Delsarte–Yudin bounds for 51 axes on ℝP³ with the double-Gaussian potential exp(−3r²) − 0.25 exp(−0.75r²)

N = 51 undirected axes in ℝ⁴ act as classical particles. Two at an angle θ have the distance r = sin θ. (As unit quaternions they are orientations of a rigid body, and θ is half the rotation angle.) The energy E sums exp(−3r²) − 0.25 exp(−0.75r²) over all 1275 pairs, and E₀ is its minimum. Particles may coincide.

Bounds are rounded outwards (lower ones down, upper ones up). Gaps and the slack on the trial come from the printed bounds, and shares of the slack are rounded so that they add up.

Write exp(−3r²) − 0.25 exp(−0.75r²) as f(t), with t = cos²θ. The zonal polynomials of ℝP³ are P₁ = (4t − 1)/3, P₂ = (16t² − 12t + 1)/5, P₃ = (64t³ − 80t² + 24t − 1)/7, P₄ = (256t⁴ − 448t³ + 240t² − 40t + 1)/9, P₅ = (1024t⁵ − 2304t⁴ + 1792t³ − 560t² + 60t − 1)/11, … By the addition theorem, each structure factor S_k = 1 + (2/51) Σ_pairs P_k(t) is a sum of squares. For h = Σ c_k P_k,
E = 1300.5 c₀ − 25.5 h(1) + Σ_pairs (f − h) + 25.5 Σ_(k≥1) c_k S_k,
so E₀ ≥ 1300.5 c₀ − 25.5 h(1) if h ≤ f and c₁, c₂, … ≥ 0. Numerically f = 0.00326 + 0.342 P₁ + 0.272 P₂ + 0.102 P₃ + 0.0252 P₄ + 0.00467 P₅ + 0.000694 P₆ + (8.62×10⁻⁵) P₇ + (9.19×10⁻⁶) P₈ + … No coefficient with 1 ≤ k ≤ 20 is below −10⁻⁵.

Linear programs find h, and interval arithmetic proves h ≤ f. The dual optimum (uncertified) gives a particle w partners at each contact point t, and its first negative S_k shows the least degree worth trying next.
degree | t (w) with w ≥ 0.01 | f(t) | lower bound | next S_k ≤ −0.002 (k ≤ 20) | seconds
1 | 0.235 (50) | −0.04 | −51.2 | S₂ = −8.4 | 0.07
2 | 0 (24.3), 0.457 (25.7) | −0.068, 0.03 | −22.73 | S₃ = −4.8 | 0.04
3 | 0.082 (34.5), 0.577 (15.5) | −0.062, 0.099 | −15.548 | S₄ = −2.2 | 0.05
4 | 0 (14.3), 0.185 (23.9), 0.622 (11.8) | −0.068, −0.049, 0.133 | −14.7078 | S₇ = −2.2 | 0.06
7 | 0.017 (18.2), 0.212 (20.4), 0.626 (11.4) | −0.067, −0.044, 0.137 | −14.6843 | S₈ = −1.1 | 0.07
9 | 0 (10.8), 0.085 (13.2), 0.247 (14.9), 0.63 (11) | −0.068, −0.062, −0.038, 0.14 | −14.6735 | S₁₁ = −0.12 | 0.07
12 | 0.001 (11.2), 0.088 (13.1), 0.248 (14.8), 0.63 (11) | −0.068, −0.061, −0.037, 0.14 | −14.6734 | – | 0.09

The best of 300 descents has, numerically, 14 kinds of site, with t from 0 to 0.723. Its S_k start 1.7×10⁻⁶, 7.1×10⁻⁵, 0.00033, 0.0079, 1.8, 2.0, 0.57, 0.56. Its verified energy gives −14.6734 ≤ E₀ ≤ −14.6180. Random positions average 4.16, so the correlation energy (the amount that the upper bound saves) is 18.78. Relative to the correlation energy, the gap is 195% at degree 1, 43% at 2, 5.0% at 3, 0.48% at 4, 0.35% at 7, 0.30% at 9 and 0.29% at 12.

A short certificate is exactly
h = 0.002684 + 0.3374 P₁ + 0.26364 P₂ + 0.09115 P₃ + 0.01621 P₄ + 0.0009 P₇ + 0.00047 P₈,
with h ≤ f proved on 16 subintervals. It has h(1) = 0.712454 against f(1) = 0.75, so E₀ ≥ −14.6771. Its slack on the trial is 0.0591. From unrounded values, the S_k supply 41.5% of that, including S₄ (5.5%), S₇ (22.4%) and S₈ (11.5%). The table shares out the rest, assigning the trial's pairs to the nearest local minimum of f − h.
t | P₁, P₂, P₃, P₄, P₇, P₈ | f | h | pairs | share of slack
0 | −0.333, 0.2, −0.143, 0.111, −0.067, 0.059 | −0.068305 | −0.068307 | 310 | 2.7%
0.086 | −0.219, 0.017, 0.073, −0.104, 0.017, 0.021 | −0.061518 | −0.061522 | 358 | 3.1%
0.247 | −0.004, −0.198, 0.145, −0.004, −0.004, −0.057 | −0.037671 | −0.037674 | 326 | 12.2%
0.63 | 0.507, −0.042, −0.233, −0.071, −0.041, −0.096 | 0.140140 | 0.140140 | 281 | 40.5%

The same h gives E₀ ≥ 0.001342N² − 0.356227N for every N.
N | lower | upper
49 | −14.2330 | −14.1839
50 | −14.4564 | −14.4022
51 | −14.6771 | −14.6180
52 | −14.8951 | −14.8371
53 | −15.1104 | −15.0517